Order of two Bloch levels at k = (0, 0, 1/2) in a base-centred monoclinic lattice with space group C2

A particle in the infinite continuum has H = −∇² + V, with

V = 1.5 C₁ + C₂ + C₃
C₁ = cos x cos y
C₂ = cos z
C₃ = cos(x + z) sin y

The coordinates are the phases bᵢ·r of the conventional cell's reciprocal basis, so ∇² = ∂x² + 0.5∂x∂z + 0.75∂y² + 2∂z², with energies in units of ħ²b₁²/2m. Reciprocal vectors G = (h, j, l) have integer entries with h + j even, and |G|² = h² + 0.5hl + 0.75j² + 2l².

At Bloch vector k = (0, 0, 1/2), sector A is odd under (x, y, z) → (−x, y, −z). Sector B is even under (−x, y, −z). Bound their lowest levels, E_A and E_B, and Δ = E_B − E_A.

Bounds are rounded outwards (lower ones down, upper ones up). Percentages and bounds on Δ come from the printed numbers.

Term by term V ≥ −(1.5×1 + 1×1 + 1×1) = −3.5, and subdividing the cell proves V ≥ v = −2.81.

Sector A has symmetrized waves of kinetic energy 0.5, 2, 2, …, of which twelve are needed.

function | kinetic energy t | mean square
f₁ = sin(z/2) | 0.5 | 1/2
f₂ = sin(x − z/2) cos y | 2 | 1/4
f₃ = sin(x + z/2) sin y | 2.5 | 1/4
f₄ = sin(x + z/2) cos y | 2.5 | 1/4
f₅ = cos 2y sin(z/2) | 3.5 | 1/4
f₆ = sin(2x − z/2) | 4 | 1/2
f₇ = sin(3z/2) | 4.5 | 1/2
f₈ = sin(x − 3z/2) cos y | 5.5 | 1/4
f₉ = sin(2x − z/2) cos 2y | 7 | 1/4
f₁₀ = sin(x + 3z/2) sin y | 7 | 1/4
f₁₁ = sin 2y sin(3z/2) | 7.5 | 1/4
f₁₂ = sin(2x + z/2) sin 2y | 8 | 1/4

C₁f₁ = −(1/2) f₂ + (1/2) f₄
C₂f₁ = −(1/2) f₁ + (1/2) f₇
C₃f₁ = −(1/2) f₃ + (1/2) f₁₀
Vf₁ = −0.5 f₁ − 0.75 f₂ − 0.5 f₃ + 0.75 f₄ + 0.5 f₇ + 0.5 f₁₀
C₁f₂ = −(1/4) f₁ − (1/4) f₅ + (1/4) f₆ + (1/4) f₉
C₂f₂ = (1/2) f₄ + (1/2) f₈
C₃f₂ = −(1/4) f₁₁ + (1/4) f₁₂
Vf₂ = −0.375 f₁ + 0.5 f₄ − 0.375 f₅ + 0.375 f₆ + 0.5 f₈ + 0.375 f₉ − 0.25 f₁₁ + 0.25 f₁₂

So f₁ has energy θ = 0.5 − 0.5 = 0, and squared couplings (after normalization) w₂ = 0.75²/2 = 0.28125, w₃ = 0.5²/2 = 0.125, w₄ = 0.75²/2 = 0.28125, w₇ = 0.5² = 0.25 and w₁₀ = 0.5²/2 = 0.125. Orthogonal to f₁ and f₂, H ≥ t + v ≥ 2 − 2.81 = −0.81. So E = −1.03 is a lower bound if the Schur complement of H − E on f₁ and f₂ is nonnegative. Each other function lowers that by at most the product of its couplings over t + v − E, which leaves 1/2 × [[a, b], [b, c]], with
a = 1.03 − 0.40625/0.72 − 0.25/2.72 − 0.125/5.22 ≥ 0.349
c = 1.515 − 0.125/0.72 − 0.0703125/1.72 − 0.140625/2.22 − 0.125/3.72 − 0.0703125/5.22 − 0.03125/5.72 − 0.03125/6.22 ≥ 1.179
|b| = |−0.375 − 0.1875/0.72| ≤ 0.636
As a > 0 and ac ≥ b², E_A ≥ −1.03. From above, f₁ + u f₂ has energy (−0.75 u + u²)/(1 + 0.5 u²), and u = 0.35 gives E_A ≤ −0.13.

Sector B starts at t = 0.5, 2, 2, …, of which twelve are needed.

function | t | mean square
g₁ = cos(z/2) | 0.5 | 1/2
g₂ = cos(x − z/2) cos y | 2 | 1/4
g₃ = cos(x + z/2) cos y | 2.5 | 1/4
g₄ = cos(x + z/2) sin y | 2.5 | 1/4
g₅ = cos 2y cos(z/2) | 3.5 | 1/4
g₆ = cos(2x − z/2) | 4 | 1/2
g₇ = cos(3z/2) | 4.5 | 1/2
g₈ = cos(x − 3z/2) cos y | 5.5 | 1/4
g₉ = cos(2x − z/2) cos 2y | 7 | 1/4
g₁₀ = cos(x + 3z/2) sin y | 7 | 1/4
g₁₁ = sin 2y cos(3z/2) | 7.5 | 1/4
g₁₂ = cos(2x + z/2) sin 2y | 8 | 1/4

C₁g₁ = (1/2) g₂ + (1/2) g₃
C₂g₁ = (1/2) g₁ + (1/2) g₇
C₃g₁ = (1/2) g₄ + (1/2) g₁₀
Vg₁ = 0.5 g₁ + 0.75 g₂ + 0.75 g₃ + 0.5 g₄ + 0.5 g₇ + 0.5 g₁₀
C₁g₂ = (1/4) g₁ + (1/4) g₅ + (1/4) g₆ + (1/4) g₉
C₂g₂ = (1/2) g₃ + (1/2) g₈
C₃g₂ = (1/4) g₁₁ + (1/4) g₁₂
Vg₂ = 0.375 g₁ + 0.5 g₃ + 0.375 g₅ + 0.375 g₆ + 0.5 g₈ + 0.375 g₉ + 0.25 g₁₁ + 0.25 g₁₂

Here θ = 0.5 + 0.5 = 1, and w₂ = 0.75²/2 = 0.28125, w₃ = 0.75²/2 = 0.28125, w₄ = 0.5²/2 = 0.125, w₇ = 0.5² = 0.25 and w₁₀ = 0.5²/2 = 0.125. Keeping g₁ and g₂, with E = −0.82 below 2 − 2.81:
a = 1.82 − 0.40625/0.51 − 0.25/2.51 − 0.125/5.01 ≥ 0.898
c = 1.41 − 0.125/0.51 − 0.0703125/1.51 − 0.140625/2.01 − 0.125/3.51 − 0.0703125/5.01 − 0.03125/5.51 − 0.03125/6.01 ≥ 0.987
|b| = |0.375 − 0.1875/0.51| ≤ 0.008
As a > 0 and ac ≥ b², E_B ≥ −0.82. From above, g₁ + u g₂ has energy (1 + 0.75 u + u²)/(1 + 0.5 u²), and u = −0.61 gives E_B ≤ 0.78.

So far −0.69 ≤ Δ ≤ 1.81, which leaves the order open. Now let P project on a sector's n functions of least kinetic energy, listed above or not. Ritz's upper bound ignores the rest. Schur's lower bound keeps the couplings to them, but lowers V to −2.81 among them. Aronszajn's lowers W = V + 2.81 ≥ 0 to WP(PWP)⁻¹PW, and also bounds the second level, which Temple's inequality needs.

sector | n | Ritz (upper) | Schur | Aronszajn | Temple | (upper − best lower)/splitting | time
A | 1 | 0.00 | −1.23 | −1.05 | no bound | 109% | 4 ms
A | 3 | −0.13 | −1.05 | −0.84 | no bound | 73% | 3 ms
A | 7 | −0.33 | −0.51 | −0.49 | −0.71 | 17% | 4 ms
A | 17 | −0.4180 | −0.4269 | −0.4261 | −0.4499 | 0.84% | 7 ms
A | 39 | −0.4232 | −0.4245 | −0.4244 | −0.4310 | 0.12% | 8 ms
A | 86 | −0.424197 | −0.424218 | −0.424217 | −0.424423 | 0.0021% | 22 ms
A | 197 | −0.42421501 | −0.42421503 | −0.42421503 | −0.42421531 | 2.1×10⁻⁶% | 84 ms
B | 1 | 1.00 | −1.03 | −0.89 | no bound | 195% | 4 ms
B | 3 | 0.78 | −0.65 | −0.47 | no bound | 129% | 4 ms
B | 7 | 0.65 | 0.37 | 0.40 | −0.56 | 26% | 4 ms
B | 17 | 0.551 | 0.539 | 0.540 | 0.486 | 1.1% | 7 ms
B | 39 | 0.5444 | 0.5431 | 0.5432 | 0.5313 | 0.12% | 8 ms
B | 86 | 0.543424 | 0.543410 | 0.543410 | 0.543152 | 0.0014% | 21 ms

Hence 0.96762501 ≤ Δ ≤ 0.96763903, and A is lower. Among all the levels at this k (uncertified), E_A is band 1 and E_B is band 2.

First-order perturbation theory gives Δ = 1. Second order gives 0 − 0.28125/1.5 − 0.40625/2 − 0.25/4 − 0.125/6.5 ≈ −0.4724 for A, which is provably too low, by about 5.0% of |Δ|. For B it gives 1 − 0.28125/1.5 − 0.40625/2 − 0.25/4 − 0.125/6.5 ≈ 0.5276, which is provably too low, by about 1.6% of |Δ|.

Against E_B ≈ 0.5434, at n = 7 the Ritz value, 0.6418, is 0.0984 too high and the Schur bound, 0.3793, is 0.1641 too low. The omitted part of the state has mean kinetic energy 4.9 and mean potential −0.5 (uncertified), where the bound assumes −2.81. Giving every omitted function the least of their kinetic energies, 4, makes the Schur bound 0.1983, which multiplies its error by 2.1. Using the floor −3.5 instead makes the Schur bound 0.1666, which multiplies its error by 2.3.